Weighted clusters for the transverse-field Ising ferromagnet on the martini lattice with the short diagonals of its nonagons, J = (−1, −1, −1, −1), h = 4

Spins 1/2 with Pauli matrices X, Y, Z sit on the infinite martini lattice with the short diagonals of its nonagons. Its 2D cell has four sites (A, B1 to B3), and B1(0,1) is B1 shifted by (0,1) cells. Each cell's 15 bonds form four symmetry classes:
class 1, J₁ = −1: B1–B2, B1–B3, B2–B3 (making triangles)
class 2, J₂ = −1: A–B1(0,1), A–B2(1,0), A–B3 (making three-arm stars)
class 3, J₃ = −1: B1–B2(1,−1), B1–B3(0,−1), B2–B3(−1,0) (short diagonals, making triangles)
class 4, J₄ = −1: A–B1, A–B1(1,0), A–B2, A–B2(0,1), A–B3(1,0), A–B3(0,1) (short diagonals, making a connected net)
H = Σ J ZᵢZⱼ − h Σ Xᵢ counts each bond once, with h = 4. Bound the ground-state energy per site, e.

Bounds are rounded outwards (lower ones down, upper ones up). Gaps and percentages come from the printed numbers.

Let z₁, z₂, z₃, z₄ be the means of ⟨ZZ⟩ over each class and x(A), x(B) those of ⟨X⟩ over each letter's sites. Then e = −0.75 z₁ − 0.75 z₂ − 0.75 z₃ − 1.5 z₄ − x(A) − 3x(B). A site's X term anticommutes with its half of its bonds, of norm 4.5 at an A site and 3.5 at a B site. Their squares add, so e ≥ −(1/4)√(4² + 4.5²) − (3/4)√(4² + 3.5²) ≥ −5.4916.

Any state bounds e from above. These repeat a unit along the given cell vectors, perhaps with commuting or disjoint gates on top, so that interval arithmetic can evaluate them on the infinite lattice.
optimized unit | repeated by | e ≤
four unentangled spins | (1,0) (0,1) | −4.8250
four spins with 15 commuting gates exp(−iθSᶻSᶻ), one a bond, in local axes | (1,0) (0,1) | −4.8373
one 16-site cluster | (2,0) (0,2) | −4.8340
one 16-site and one 8-site cluster joined by four 4-site gates | (2,−2) (1,2) | −4.8369

For Anderson's cluster bound, spread one cell's total couplings, −3 for z₁, −3 for z₂, −3 for z₃, −6 for z₄, −4 for x(A) and −12 for x(B), over the matching terms in a cluster, to make an operator W. Averaged over its symmetry copies, ⟨W⟩ = 4e in the ground state, so e ≥ λ/4 for its lowest eigenvalue λ. The weights can be tuned, and other terms added with weights that cancel over equivalent places, since neither changes that average. These are five of 38 clusters tried with tuned weights, each the best trade-off of bound and simplicity in its size range, except III, picked as a weaker contrast:
I, a class-1 bond with four of its eight neighbours: B1, B2, A(−1,0), A(0,−1), B1(−1,1), B2(1,−1)
II, B1 with its seven neighbours: B1, A(0,−1), B2, B3, A, A(−1,0), B3(0,−1), B2(1,−1)
III, a class-3 bond with six of its ten neighbours: B1, B2(1,−1), B3, B3(1,−1), B2, B1(1,−1), A, A(1,−1)
IV, a tetrahedron with six of its twelve neighbours and one further site: A, B1, B2, B3, B3(−1,0), B3(0,−1), A(−1,−1), A(−1,0), A(0,−1), B1(−1,1), B2(1,−1)
V, a class-1 bond with its eight neighbours and three further sites: B1, B2, B3, A, B3(−1,0), B3(0,−1), A(−1,−1), A(−1,0), A(0,−1), B1(−1,1), B2(1,−1), B1(1,−1), B2(−1,1)

The table has certified lower bounds on e, with the number of free weights in brackets. The gap is from a row's best bound to the best trial state's energy, relative to that energy's magnitude, 4.8373.
cluster | sites | bonds by class | equal weights | tuned weights | added pair terms | added three-site terms | gap | seconds
I | 6 | 1+4+2+2 | −5.1289 | −4.9309 (2) | −4.9305 (4) | −4.9305 (6) | 1.9% | 0.1
II | 8 | 3+5+3+6 | −4.9580 | −4.8690 (9) | −4.8675 (24) | −4.8674 (79) | 0.62% | 2
III | 8 | 6+2+1+4 | −5.0161 | −4.9216 (5) | −4.9149 (14) | −4.9144 (36) | 1.6% | 0.8
IV | 11 | 3+7+6+8 | −5.0196 | −4.8524 (14) | −4.8480 (56) | not run | 0.22% | 17
V | 13 | 5+7+6+10 | −4.9799 | −4.8484 (17) | −4.8442 (72) | not run | 0.14% | 56
On V, tuned weights close 92% of the gap from −4.9799 and added pair terms 2.9%.

Number the sites of II from 1 to 8. Each row's terms share its weight evenly.
for | terms | equal weight | mean in a ground state of that W | tuned weight
z₁ | 1–3, 1–4 | −2 | 0.730 | −2.9
z₁ | 3–4 | −1 | 0.698 | −0.1
z₂ | 1–2 | −0.6 | 0.766 | −2.2
z₂ | 2–7, 2–8 | −1.2 | 0.552 | −0.3
z₂ | 3–6, 4–5 | −1.2 | 0.688 | −0.5
z₃ | 1–7, 1–8 | −2 | 0.556 | −3.1
z₃ | 7–8 | −1 | 0.453 | 0.1
z₄ | 1–5, 1–6 | −2 | 0.728 | −4.4
z₄ | 2–3, 2–4 | −2 | 0.733 | −0.9
z₄ | 3–5, 4–6 | −2 | 0.698 | −0.7
x(A) | 2 | −4/3 | 0.495 | −1.5
x(A) | 5, 6 | −8/3 | 0.581 | −2.5
x(B) | 1 | −2.4 | 0.484 | −7.5
x(B) | 3, 4 | −4.8 | 0.564 | −2.9
x(B) | 7, 8 | −4.8 | 0.785 | −1.6
Equal weights let x(B) be 0.484 on site 1 but 0.785 on the equivalent site 7. Tuning gives these two terms the weights −7.5 and −0.80, and both means become 0.606 in a mixture of the tuned W's lowest states. With these rounded weights, interval Cholesky factorization proves W ≥ −19.4765, so e ≥ −4.8692. The table's −4.8690 comes from a separate certificate, with the weights tuned to seven decimals.

That optimum still tells apart operators that the lattice makes equivalent. Added terms equalize the set below, the best of up to four tried, using two of the 15 further free weights.
added terms | mean beforehand | weight
Y₁Y₂ | −0.069 | −0.9
Y₂Y₇, Y₂Y₈ | −0.060 | 0.6
Y₄Y₅, Y₃Y₆ | −0.061 | 0.3
The 15 earlier weights are now −2.9, −0.1, −4.8, 1.4, 0.4, −3.1, 0.1, −4.8, −0.7, −0.5, −1.9, −2.1, −9.3, −2.1, −0.6. With this rounding, W ≥ −19.4723, so e ≥ −4.8681, a gain of 0.0011. The table's −4.8675 comes from a separate certificate, with all 24 free weights tuned to seven decimals.

The best lower bound is the table's entry for V with added pair terms, whose certificate isn't printed. So −4.8442 ≤ e ≤ −4.8373, which is 0.0123 to 0.0192 below the unentangled state's −4.8250. Quantum Monte Carlo on 896 sites at temperature 1/10 gives an uncertified −4.8371 ± 0.0018, which is 0.0002 above the upper bound, but within its error of it.
uncertified mean | optimum of cluster V | best trial state | difference × coefficient in e
z₁ | 0.6692 | 0.6816 | −0.0093
z₂ | 0.7079 | 0.7214 | −0.0101
z₃ | 0.6697 | 0.6811 | −0.0086
z₄ | 0.7099 | 0.7209 | −0.0165
x(A) | 0.5026 | 0.4857 | 0.0169
x(B) | 0.5805 | 0.5691 | 0.0342
The last column adds up to 0.0066, which differs from cluster V's gap of 0.0069 owing to rounding.

Retuning cluster IV, without added terms, at other values of h gives these bounds, beside some of its uncertified means:
h | e ≥ | x(A) | x(B)
1 | −3.8176 | 0.11 | 0.14
2 | −4.0208 | 0.23 | 0.29
3 | −4.3624 | 0.36 | 0.43
5 | −5.5173 | 0.73 | 0.77
6 | −6.3438 | 0.87 | 0.88
8 | −8.2040 | 0.96 | 0.96
Used as a trial state at another h, the original ground state has energy e + (−0.25 x(A) − 0.75 x(B))(h − 4), which can't be below that row's bound. Since e ≤ −4.8373, h = 5 gives 0.25 x(A) + 0.75 x(B) ≤ (−5.5173 + 4.8373)/(−1) ≤ 0.680 and h = 3 gives 0.25 x(A) + 0.75 x(B) ≥ (−4.3624 + 4.8373)/1 ≥ 0.474.